Ground-state bootstrap of three planar rotors with dipole-like coupling

The angles φⱼ have period 2π, and nⱼ = −i ∂/∂φⱼ has no cut-off. H = n₁² + n₂² + n₃² + V, with
  V = −9 cos(φ₁ + φ₂) − 9 cos(φ₁ + φ₃) − 3 cos(φ₁ − φ₃) − 3 cos(φ₁ − φ₂) − 9 cos(φ₂ + φ₃) − 3 cos(φ₂ − φ₃).
Bound the ground energy E₀ on both sides.

Bounds are rounded outwards (lower ones down, upper ones up). Gaps and growth factors come from the printed numbers.

The ground state is invariant under (φ₁, φ₂, φ₃) → (−φ₁, −φ₂, −φ₃), (φ₁, φ₂, φ₃) → (φ₁ + π, φ₂ + π, φ₃ + π), (φ₂, φ₃) → (φ₃, φ₂) and (φ₁, φ₂) → (φ₂, φ₁). For an angle θ, write i[H, θ] = 2κm with [θ, m] = i, and V′ = i[m, V]. The stationarity of m sin tθ is the recursion 2κt⟨m cos tθ m⟩ = ⟨V′ sin tθ⟩ − ½κt³⟨cos tθ⟩. For instance, at t = 1:
  θ = φ₁ + φ₂: κ = 2, m = 0.5n₁ + 0.5n₂, V′ = 9 sin(φ₁ + φ₂) + 4.5 sin(φ₁ + φ₃) + 1.5 sin(φ₁ − φ₃) + 4.5 sin(φ₂ + φ₃) + 1.5 sin(φ₂ − φ₃)
    ⟨m cos θ m⟩ = (18 − 4⟨cos(φ₁ + φ₂)⟩ + 3⟨cos(φ₁ + φ₃)⟩ + 9⟨cos(φ₁ − φ₃)⟩ + 3⟨cos(φ₂ + φ₃)⟩ + 9⟨cos(φ₂ − φ₃)⟩ − 18⟨cos(2φ₁ + 2φ₂)⟩ − 9⟨cos(2φ₁ + φ₂ + φ₃)⟩ − 3⟨cos(2φ₁ + φ₂ − φ₃)⟩ − 9⟨cos(φ₁ + 2φ₂ + φ₃)⟩ − 3⟨cos(φ₁ + 2φ₂ − φ₃)⟩)/16
  θ = φ₁ − φ₃: κ = 2, m = 0.5n₁ − 0.5n₃, V′ = 4.5 sin(φ₁ + φ₂) + 3 sin(φ₁ − φ₃) + 1.5 sin(φ₁ − φ₂) − 4.5 sin(φ₂ + φ₃) + 1.5 sin(φ₂ − φ₃)
    ⟨m cos θ m⟩ = (6 + 9⟨cos(φ₁ + φ₂)⟩ − 4⟨cos(φ₁ − φ₃)⟩ + 3⟨cos(φ₁ − φ₂)⟩ + 9⟨cos(φ₂ + φ₃)⟩ + 3⟨cos(φ₂ − φ₃)⟩ − 9⟨cos(2φ₁ + φ₂ − φ₃)⟩ − 6⟨cos(2φ₁ − 2φ₃)⟩ − 3⟨cos(2φ₁ − φ₂ − φ₃)⟩ − 3⟨cos(φ₁ + φ₂ − 2φ₃)⟩ − 9⟨cos(φ₁ − φ₂ − 2φ₃)⟩)/16

For a real periodic F, H is the local energy ε = (H exp F)/exp F plus a positive form in the operators ∂ⱼ − ∂ⱼF. Take
  F = 1.1 cos(φ₁ + φ₂) + 1.1 cos(φ₁ + φ₃) + 0.6 cos(φ₁ − φ₃) + 0.6 cos(φ₁ − φ₂) + 1.1 cos(φ₂ + φ₃) + 0.6 cos(φ₂ − φ₃)
  ∂₁F = −1.1 sin(φ₁ + φ₂) − 1.1 sin(φ₁ + φ₃) − 0.6 sin(φ₁ − φ₃) − 0.6 sin(φ₁ − φ₂)
  ∂₂F = −1.1 sin(φ₁ + φ₂) + 0.6 sin(φ₁ − φ₂) − 1.1 sin(φ₂ + φ₃) − 0.6 sin(φ₂ − φ₃)
  ∂₃F = −1.1 sin(φ₁ + φ₃) + 0.6 sin(φ₁ − φ₃) − 1.1 sin(φ₂ + φ₃) + 0.6 sin(φ₂ − φ₃)
  ε = −4.71 − 8.12 cos(φ₁ + φ₂) − 8.12 cos(φ₁ + φ₃) − 3.37 cos(φ₁ − φ₃) − 3.37 cos(φ₁ − φ₂) − 8.12 cos(φ₂ + φ₃) − 3.37 cos(φ₂ − φ₃) + 1.21 cos(2φ₁ + 2φ₂) + 1.21 cos(2φ₁ + φ₂ + φ₃) + 0.66 cos(2φ₁ + φ₂ − φ₃) + 1.21 cos(2φ₁ + 2φ₃) + 0.36 cos(2φ₁ − 2φ₃) + 0.66 cos(2φ₁ − φ₂ + φ₃) + 0.36 cos(2φ₁ − φ₂ − φ₃) + 0.36 cos(2φ₁ − 2φ₂) + 1.21 cos(φ₁ + 2φ₂ + φ₃) + 0.66 cos(φ₁ + 2φ₂ − φ₃) + 1.21 cos(φ₁ + φ₂ + 2φ₃) + 0.36 cos(φ₁ + φ₂ − 2φ₃) + 0.66 cos(φ₁ − φ₂ + 2φ₃) + 0.66 cos(φ₁ − φ₂ − 2φ₃) + 0.36 cos(φ₁ − 2φ₂ + φ₃) + 0.66 cos(φ₁ − 2φ₂ − φ₃) + 1.21 cos(2φ₂ + 2φ₃) + 0.36 cos(2φ₂ − 2φ₃)
A sum of squares proves ε ≥ −27.09, so E₀ ≥ −27.09.

At level L, an operator O combines products of up to L of V's exponentials, and of up to L − 1 with one nⱼ. Every state has ⟨O†O⟩ ≥ 0, and the ground state is stationary and has ⟨O†[H, O]⟩ ≥ 0 too. The least and greatest ⟨H⟩ that they allow bound E₀, by exactly checked semidefinite duals. The gap is from the lower bound to the best trial energy, relative to the zero-point energy, E₀ − min V ≈ 9.86.

L | operators | lower, from ⟨O†O⟩ alone | lower | upper | gap | seconds
1 | 16 | −26.69 | −26.63 | none | 0.050 | 0.2
2 | 94 | −26.152 | −26.1404 | −24.87 | 2.4×10⁻⁴ | 3

Trial states give E₀ ≤ −25.99 (a product state) and E₀ ≤ −26.1380 (all |nⱼ| ≤ 9). With constraints left out at level 2:

restriction | lower | distance from the best trial energy grows by
only multiples of one term's angle | −26.1425 | ×1.9
⟨O†[H, O]⟩ ≥ 0 only at level 1, stationarity kept | −26.151 | ×5.4
no product of two exponentials | −26.159 | ×8.8
no new operator uses φ₁ + φ₂, φ₁ + φ₃ or φ₂ + φ₃ | −26.30 | ×68
no new operator uses φ₁ − φ₃, φ₁ − φ₂ or φ₂ − φ₃ | −26.1438 | ×2.4

The constraints bound other means too. The last two columns are uncertified.

mean of | certified at level 2, with ⟨H⟩ ≤ the trial energy | an optimum of ⟨O†O⟩ ≥ 0 at level 1 | product state
cos(φ₁ − φ₂) | [0.83441, 0.83474] | 0.83 | 0.86
cos(φ₁ + φ₂) | [0.86514, 0.86534] | 0.87 | 0.86
n₁² | [1.5771, 1.5793] | 1.40 | 1.60
n₁n₂ | [0.19617, 0.19712] | 0.19 | 0 within 10⁻⁴

The harmonic approximation min V + ½Σω, with min V ≈ −36 and ω ≈ 6, 6, 8.49, gives −25.755, which is provably too high.